Lowest level of a polyomino of 14 squares with hard, free and attractive walls

· A B C D E
F G H I J K
L M · N · ·

In the union of these 14 unit squares, a particle has the energy ∫|∇ψ|² + ∮αψ², so that ∂ψ/∂n + αψ = 0 on the boundary. Here α = −2 along the left of N; α = 0 (free, or Neumann) along the top of F and the top of ABCDE; and α = ∞ (hard, ψ = 0) on every other wall. Bound the lowest eigenvalue λ, in the continuum, and decide its sign. How does λ respond to a change of one wall?

Bounds are rounded outwards (lower ones down, upper ones up). Gaps come from the printed numbers.

Along a straight run of squares, the energy per unit probability is at least the lowest level of an interval with the same length and end coefficients.

direction | runs | length | α at the ends | level ≥
along x | ABCDE | 5 | ∞, ∞ | 0.394
along x | FGHIJK | 6 | ∞, ∞ | 0.274
along x | LM | 2 | ∞, ∞ | 2.467
along x | N | 1 | −2, ∞ | −3.668
along y | AGM, CIN | 3 | 0, ∞ | 0.274
along y | BH, DJ, EK, FL | 2 | 0, ∞ | 0.616

No square's two runs are cheaper than N's, so slicing gives λ ≥ −3.394.

From above, try a piecewise bilinear ψ with these corner values:

 ·  0 11 18 18 11  0
 0  0  8 13 13  8  0
 0  1  0  0  0  0  0
 0  0  0  0  0  ·  ·

Summed over A to N, ∫|∇ψ|² = (564 + 316 + 150 + 316 + 564 + 4 + 228 + 724 + 1014 + 724 + 256 + 4 + 4 + 0)/6 = 2434/3 and ∫ψ² = (1092 + 5782 + 8724 + 5782 + 1092 + 4 + 276 + 1348 + 2028 + 1348 + 256 + 4 + 4 + 0)/36 = 6935/9. The integral of ψ² is 0 where α = −2. So λ ≤ 7302/6935 ≤ 1.053.

Hersch's method gives each shared edge its own number p, and adds p∫ψ² over that edge to the energy on one side and −p∫ψ² on the other, which changes nothing in total. Each square then separates into intervals with these Robin coefficients at their ends (α at walls), and λ is at least the lowest square's level. The table gives each interval's two coefficients and its ground state, with rounded constants and coordinates measured within the square, and adds up the exact levels, each rounded down.

square | x ends: ground state | y ends: ground state | level ≥
A | (∞, −0.9): sin(0.542x) | (0.3, 0): cos(0.522(1−y)) | 0.294 + 0.272 = 0.566
B | (0.9, −0.1): cos(0.746x − 0.88) | (0, 0): 1 | 0.555
C | (0.1, 0.2): cos(0.539x − 0.18) | (0.2, 0): cos(0.433(1−y)) | 0.290 + 0.187 = 0.477
D | (−0.2, 1): cos(0.686x + 0.28) | (0, 0): 1 | 0.470
E | (−1, ∞): (1−x) | (0.8, 0): cos(0.791(1−y)) | 0.625
F | (∞, −1): x | (0.8, 0): cos(0.791(1−y)) | 0.625
G | (1, −0.6): sinh(0.420x + 0.45) | (1.9, −0.3): sin(0.813y + 0.40) | −0.177 + 0.660 = 0.483
H | (0.6, −1.3): cosh(1.37x + 0.47) | (∞, 0): sin(πy/2) | −1.871 + 2.467 = 0.596
I | (1.3, 1.3): cos(1.46x − 0.73) | (−1, −0.2): cosh(1.25(1−y) − 0.16) | 2.122 − 1.572 = 0.550
J | (−1.3, 1): cosh(1.33(1−x) + 0.98) | (∞, 0): sin(πy/2) | −1.759 + 2.467 = 0.708
K | (−1, ∞): (1−x) | (∞, −0.8): sin(0.759y) | 0.576
L | (∞, −1): x | (∞, −0.8): sin(0.759y) | 0.576
M | (1, ∞): sin(2.03(1−x)) | (∞, −1.9): sinh(1.80y) | 4.115 − 3.236 = 0.879
N | (−2, ∞): sinh(1.92(1−x)) | (∞, 1): sin(2.03y) | −3.668 + 4.115 = 0.447

Hence λ ≥ 0.447, set by N. Subdividing tightens this. Each row below uses the optimal p on its grid for the lower bound, and Rayleigh–Ritz with piecewise biquadratic functions for the upper one. The best trial state's kinetic energy is 1.03. Graded parts grow as 1:3:5:… from both ends.

parts per side | numbers p | functions | lower | upper | gap/kinetic energy | time
1 | 18 | 48 | 0.514 | 0.958 | 43% | 5 ms
2 equal | 92 | 210 | 0.758 | 0.947 | 18% | 20 ms
4 graded | 408 | 870 | 0.874 | 0.933 | 5.7% | 30 ms
8 graded | 1712 | 3534 | 0.905 | 0.927 | 2.1% | 0.1 s
16 graded | 7008 | 14238 | 0.9157 | 0.9237 | 0.78% | 0.6 s

The attraction is too weak to pull λ below zero, which the printed certificate is the first to prove.

With a single wall changed, the same two methods give these enclosures of λ, for seven of the twelve walls.

wall | α | lower | upper
left of N | −2 → 0 | 0.9434 | 0.9473
top of ABCDE | 0 → ∞ | 2.16 | 2.29
top of F | 0 → ∞ | 0.916 | 0.928
bottom of LM | ∞ → 0 | 0.911 | 0.924
bottom of N | ∞ → 0 | −1.939 | −1.872
right of EK | ∞ → 0 | 0.6715 | 0.6767
right of M | ∞ → 0 | 0.908 | 0.922